Casimir bounds for Mn₄Fe₄ as a polyhedron of 4 triangles and 4 quadrilaterals

Sites 1, 3, 5, 7 are Mn²⁺ (s = 5/2); sites 2, 4, 6, 8 are Fe³⁺ (s = 5/2). H = Σ J Sᵢ·Sⱼ over 14 bonds (model values, cm⁻¹):
J = 20 on 2–6, 4–8
J = 10 on 1–2, 1–4, 1–8, 2–3, 2–7, 3–4, 3–6, 4–5, 5–6, 5–8, 6–7, 7–8
Bound E₀, the lowest of its 1,679,616 energies, by splitting H into solvable pieces.

Bounds are rounded outwards (lower ones down, upper ones up). Gaps, the slack and its shares come from the printed numbers.

If H is a sum of pieces, E₀ is at least the sum of their lowest eigenvalues. S(A) sums the spins on the sites A, so S(A)² = Σ s(s+1) + 2Σ Sᵢ·Sⱼ. Two such spins of sizes a and b, coupled to c (written a ⊗ b → c), have S(A)·S(B) = [c(c+1) − a(a+1) − b(b+1)]/2. Images are under the 8 symmetries generated by (3 7)(4 8) and (1 3)(2 4)(5 7)(6 8).

Minimizing each bond, E₀ ≥ −12×10×(5/2)×(5/2 + 1) − 2×20×(5/2)×(5/2 + 1) = −1400. That would need S₂·S(1,3,6,7) = −4×8.75 = −35, below its minimum −27.5.

A star is a site with some of its neighbours. A linear program shares the couplings among stars:
  10 S₂·S(1,3,6,7) ≥ −10×(5/2)×(10 + 1) = −275; likewise S₄·S(1,3,5,8), S₆·S(2,3,5,7) and S₈·S(1,4,5,7)
Pairs in several pieces get their full J: 2×10 = 20 on 2–6 (and pairs equivalent by symmetry). So E₀ ≥ −4×275 = −1100. No weights do better: ⟨Sᵢ·Sⱼ⟩ = −6.25 on 1–2, 1–4, 1–8, 2–3, 2–7, 3–4, 3–6, 4–5, 5–6, 5–8, 6–7, 7–8; −8.75 on 2–6, 4–8 obeys all such inequalities at this energy. But it makes S(1,4,8)² = 26.25 + 2×(−2×6.25 − 8.75) = −16.25, below its minimum 0.75.

Adding triangles:
  5 S(1,4,8)² ≥ 5×(1/2)×(3/2) = 3.75; likewise S(2,3,6)², S(2,6,7)² and S(4,5,8)²
  10 S₁·S₂ ≥ −10×(5/2)×(5/2 + 1) = −87.5; likewise S₃·S₄, S₅·S₆ and S₇·S₈
Pairs in several pieces get their full J: 2×10 = 20 on 2–6 (and pairs equivalent by symmetry). Subtract the squares' s(s+1) terms, 60×8.75 = 525. So E₀ ≥ 4×3.75 − 4×87.5 − 525 = −860. Bicliques such as S(1,3)·S(2,4) gain nothing.

S(A)², S(B)² and S(A)·S(B) commute, so mixed pieces are solvable too, bonded or not:
  (51/20) S(1,3,5,7)·S(2,4,6,8) + (3/4) S(1,3,5,7)² + (41/20) S(2,4,6,8)² is least at 0 ⊗ 0 → 0: (51/20)×0 + (3/4)×0 + (41/20)×0 = 0
  (83/20) S(2,6)·S(1,3,5,7) + (117/20) S(2,6)² + (3/5) S(1,3,5,7)² is least at 3 ⊗ 10 → 7: (83/20)×(−33) + (117/20)×12 + (3/5)×110 = −3/4 [2 images]
  −(4/5) S₁·S(3,5,6,7) + (7/40) S(3,5,6,7)² is least at 5/2 ⊗ 5 → 15/2: −(4/5)×(25/2) + (7/40)×30 = −19/4 [4 images]
  −(3/2) S₁·S(3,6,7) + (17/40) S(3,6,7)² is least at 5/2 ⊗ 7/2 → 6: −(3/2)×(35/4) + (17/40)×(63/4) = −1029/160 [4 images]
  −(41/20) S₂·S(4,5,8) + (21/20) S(4,5,8)² is least at 5/2 ⊗ 3/2 → 4: −(41/20)×(15/4) + (21/20)×(15/4) = −15/4 [4 images]
  −(47/20) S₁·S(5,6) + (59/40) S(5,6)² is least at 5/2 ⊗ 1 → 7/2: −(47/20)×(5/2) + (59/40)×2 = −117/40 [4 images]
Pairs in several pieces get their full J: 83/20 + 59/20 + 51/20 + 7/20 = 10 on 1–2; 3/2 + 2×6/5 + 2×7/20 − 2×4/5 − 2×3/2 = 0 on 1–3; 83/20 + 51/20 + 21/10 + 17/20 + 7/20 = 10 on 1–4; 3/2 + 2×6/5 + 2×17/20 + 2×7/20 − 2×4/5 − 2×47/20 = 0 on 1–5; 83/20 + 51/20 − 4/5 − 3/2 − 41/20 − 47/20 = 0 on 1–6; 41/10 − 2×41/20 = 0 on 2–4; 117/10 + 41/10 + 2×21/10 = 20 on 2–6 (and pairs equivalent by symmetry). Subtract the squares' s(s+1) terms, (717/10)×(35/4) = 5019/8. So E₀ ≥ −2×3/4 − 4×19/4 − 4×1029/160 − 4×15/4 − 4×117/40 − 5019/8 = −7003/10.

Any state's mean energy bounds E₀ from above. A collinear state with 2, 4, 5, 7 down frustrates 1–8, 2–7, 3–6, 4–5 and gives −2×125 − 8×62.5 + 4×62.5 = −500. In a coupled state Sᵢ acts as gᵢS(A) (projection theorem), with g = 1 at first. Joining A to B adds the energy K times the product S(A)·S(B), where K = Σ J gᵢgⱼ over the bonds between them:
  Align S(1,3) to 5: g = 1/2.
  Align S(2,4) to 5: g = 1/2.
  Align S(5,7) to 5: g = 1/2.
  Align S(6,8) to 5: g = 1/2.
  S(5,7) with S(6,8), 5 ⊗ 5 → 2: product (6 − 30 − 30)/2 = −27, K = 4×10×(1/2)×(1/2) = 10, energy −270; g scales by 1/2 and 1/2.
  S(1,3) with S(5,6,7,8), 5 ⊗ 2 → 7: product (56 − 30 − 6)/2 = 10, K = 2×10×(1/4)×(1/2) = 2.5, energy 25; g scales by (30 + 10)/56 = 5/7 and 2/7.
  S(1,3,5,6,7,8) with S(2,4), 7 ⊗ 5 → 2: product (6 − 56 − 30)/2 = −40, K = 4×10×(5/14)×(1/2) + 2×10×(1/14)×(1/2) + 2×20×(1/14)×(1/2) = 65/7, energy −2600/7.
So E₀ ≤ −270 + 25 − 2600/7 = −4315/7, with S = 2.

method | certified E₀ | relative gap to −662.00
14 bonds | ≥ −1400.00 | 111%
+ 60 stars | ≥ −1100.00 | 66%
+ 4 triangles | ≥ −860.00 | 30%
+ 6 bicliques | ≥ −860.00 | 30%
19 pieces as above | ≥ −700.30 | 5.8%
best mixed pieces found (<0.1 s) | ≥ −699.38 | 5.6%
SDP, ⟨O†O⟩ ≥ 0 for O linear in the spins (7 moments, <0.1 s) | ≥ −787.51 | 19%
SDP, O quadratic (78 moments, 0.1 s) | ≥ −673.89 | 1.8%
collinear | ≤ −500.00 | 24%
coupled | ≤ −616.42 | 6.9%
matrix-product state (80 multiplets kept, S = 3, 3 s) | ≤ −662.00 | 0

Uncertified ⟨Sᵢ·Sⱼ⟩, averaged over images, in the matrix-product state (coupled state in brackets): −6.46 (−6.95) on 1–2, −3.69 (−3.52) on 1–4, −2.72 (−1.43) on 2–6. The last split's slack, −662 + 700.3 = 38.3, divides among its pieces by how far their means in that state (from unrounded correlations) exceed their minima:
piece | mean | minimum | share with images
−2.35 S₁·S(5,6) + 1.475 S(5,6)² | 0.37 | −2.925 | 34%
−2.05 S₂·S(4,5,8) + 1.05 S(4,5,8)² | −0.7 | −3.75 | 32%
4.15 S(2,6)·S(1,3,5,7) + 5.85 S(2,6)² + 0.6 S(1,3,5,7)² | 2.2 | −0.75 | 15%
−1.5 S₁·S(3,6,7) + 0.425 S(3,6,7)² | −5.62 | −1029/160 | 8%
−0.8 S₁·S(3,5,6,7) + 0.175 S(3,5,6,7)² | −4.05 | −4.75 | 7%
2.55 S(1,3,5,7)·S(2,4,6,8) + 0.75 S(1,3,5,7)² + 2.05 S(2,4,6,8)² | 0.97 | 0 | 3%
Rounding makes the shares total 99%.